The best order of 6 unequal ions in a linear harmonic trap

6 classical particles move on the x axis: 2 of kind A (charge q = 1, trap energy 0.5x²), 2 of kind B (charge q = 2, trap energy x²), 1 of kind C (charge q = 3, trap energy 1.5x²) and 1 of kind D (charge q = 9, trap energy 4.5x²). A pair at distance r adds qq′/r. Find the order in the ground state, and enclose its energy E₀.

Bounds, including the cost of other orders, are rounded outwards (lower ones down, upper ones up), and the closest rival's energy down and its slack up. Percentages come from the printed bounds.

Clusters first. Write each trap energy as kx²/2. The k total 18, so Lagrange's identity bounds the trap energy below by Σ_pairs kk′r²/36, and each pair can be minimized alone.
pair | number | energy | best r | minimum
AA | 1 | (1/36)r² + 1/r | 2.621 | 0.5724
AB | 4 | (1/18)r² + 2/r | 2.621 | 1.1447
AC | 2 | (1/12)r² + 3/r | 2.621 | 1.7171
AD | 2 | (1/4)r² + 9/r | 2.621 | 5.1512
BB | 1 | (1/9)r² + 4/r | 2.621 | 2.2894
BC | 2 | (1/6)r² + 6/r | 2.621 | 3.4341
BD | 2 | (1/2)r² + 18/r | 2.621 | 10.3024
CD | 1 | (3/4)r² + 27/r | 2.621 | 15.4536
So E₀ ≥ 64.10. The sum of a triple's three such pair energies has the minimum (certified as below) ABA 3.120 (×2), ACA 4.295 (×1), ADA 11.218 (×1), ABB 5.031 (×2), ACB 6.815 (×4), ADB 17.254 (×4), ADC 23.264 (×2), BCB 10.096 (×1), BDB 24.147 (×1), BDC 30.992 (×2). Each pair lies in 4 triples, and dividing the total by 4 gives E₀ ≥ 67.71. The 15 clusters of 4, divided by 6, give 71.60. The 6 clusters of 5, divided by 4, give 74.62.

In a fixed order each pair energy is convex in x′ − x, so it lies above its tangent at trial positions, a constant force qq′/r². The particles then decouple. With G the net force on one from the others, minimizing kx²/2 − Gx gives E ≥ E_trial − Σ (kx − G)²/(2k) for that whole order. Take ABBDCA at −3.42, −2.44, −1.44, 0.19, 2.08, 3.26. For each later particle, a row gives the distance, the pair energy and the force on that particle.
A₁ | 0.98, 2.0408, 2.082 | 1.98, 1.0101, 0.51 | 3.61, 2.4931, 0.691 | 5.5, 0.5455, 0.099 | 6.68, 0.1497, 0.022
B₂ | 1, 4, 4 | 2.63, 6.8441, 2.602 | 4.52, 1.3274, 0.294 | 5.7, 0.3509, 0.062
B₃ | 1.63, 11.0429, 6.775 | 3.52, 1.7045, 0.484 | 4.7, 0.4255, 0.091
D₄ | 1.89, 14.2857, 7.559 | 3.07, 2.9316, 0.955
C₅ | 1.18, 2.5424, 2.155
particle | G | kx | slack
A₁ | −3.404 | −3.42 | 0.000128
B₂ | −4.876 | −4.88 | 4.00×10⁻⁶
B₃ | −2.84 | −2.88 | 0.000400
D₄ | 1.554 | 1.71 | 0.00135
C₅ | 6.281 | 6.24 | 0.000280
A₆ | 3.285 | 3.26 | 0.000313
The rows' pair energies sum to 6.2392 + 12.5224 + 13.1729 + 17.2173 + 2.5424, and the trap adds 25.8413. The minimum for ABBDCA is therefore in [77.5330, 77.5356].

trial for ABBDCA | lower | upper | gap/E₀
equal spacing 1.3 from −3.55, matched to the equilibrium | 46 | 82 | 46%
equilibrium rounded to 0.1 | 77.498 | 77.546 | 0.062%
equilibrium rounded to 0.01 | 77.5330 | 77.5356 | 0.0034%
equilibrium rounded to 0.001 | 77.534989 | 77.535034 | 5.8×10⁻⁵%
Measured from the final upper bound, the cluster bounds leave 17%, 13%, 7.7% and 3.8%.

The closest rival, ABCDBA, taken at −3.42, −2.44, −1.29, 0.49, 2.26, 3.28, has the unbalanced forces 0.003, 0.087, −0.073, −0.105, 0.022, 0.026, so it can't go below its energy less its slack, 77.5502 − 0.0039 = 77.5463. Certifying all 90 orders (up to reflection) at their equilibria, in interval arithmetic, took 0.1 s. The table has the lowest 14 and the highest two.
rank | order | spacings | E, at least
1 | ABBDCA | 0.98, 1.00, 1.62, 1.90, 1.18 | 77.535028
2 | ABCDBA | 0.98, 1.14, 1.78, 1.78, 1.02 | 77.5496
3 | AACDBB | 0.78, 1.00, 1.82, 1.69, 1.11 | 77.5622
4 | AABDCB | 0.77, 0.86, 1.67, 1.83, 1.27 | 77.5838
5 | ABADCB | 0.98, 0.83, 1.43, 1.83, 1.27 | 77.644
6 | ABDBCA | 1.02, 1.77, 1.60, 1.11, 1.15 | 77.702
7 | ACADBB | 1.15, 0.94, 1.41, 1.69, 1.11 | 77.730
8 | ABCDAB | 0.98, 1.14, 1.78, 1.52, 0.93 | 77.758
9 | ABDCAB | 1.02, 1.77, 1.77, 0.93, 0.87 | 77.842
10 | ACDBAB | 1.18, 1.90, 1.61, 0.79, 0.86 | 77.846
11 | ACDABB | 1.18, 1.89, 1.39, 0.79, 1.07 | 77.861
12 | AABDBC | 0.77, 0.86, 1.67, 1.64, 1.19 | 77.897
13 | ABDACB | 1.02, 1.77, 1.38, 0.90, 1.23 | 77.910
14 | ACBDAB | 1.15, 1.11, 1.60, 1.52, 0.93 | 77.912
89 | CBBAAD | 1.10, 0.85, 0.66, 0.53, 1.29 | 82.28
90 | CBAABD | 1.09, 0.67, 0.51, 0.66, 1.51 | 82.42
The first equilibrium's energy is at most 77.535029. So 77.535028 ≤ E₀ ≤ 77.535029, and the ground state is ABBDCA. Any inequivalent order costs at least 0.014 more, about 0.018% of E₀.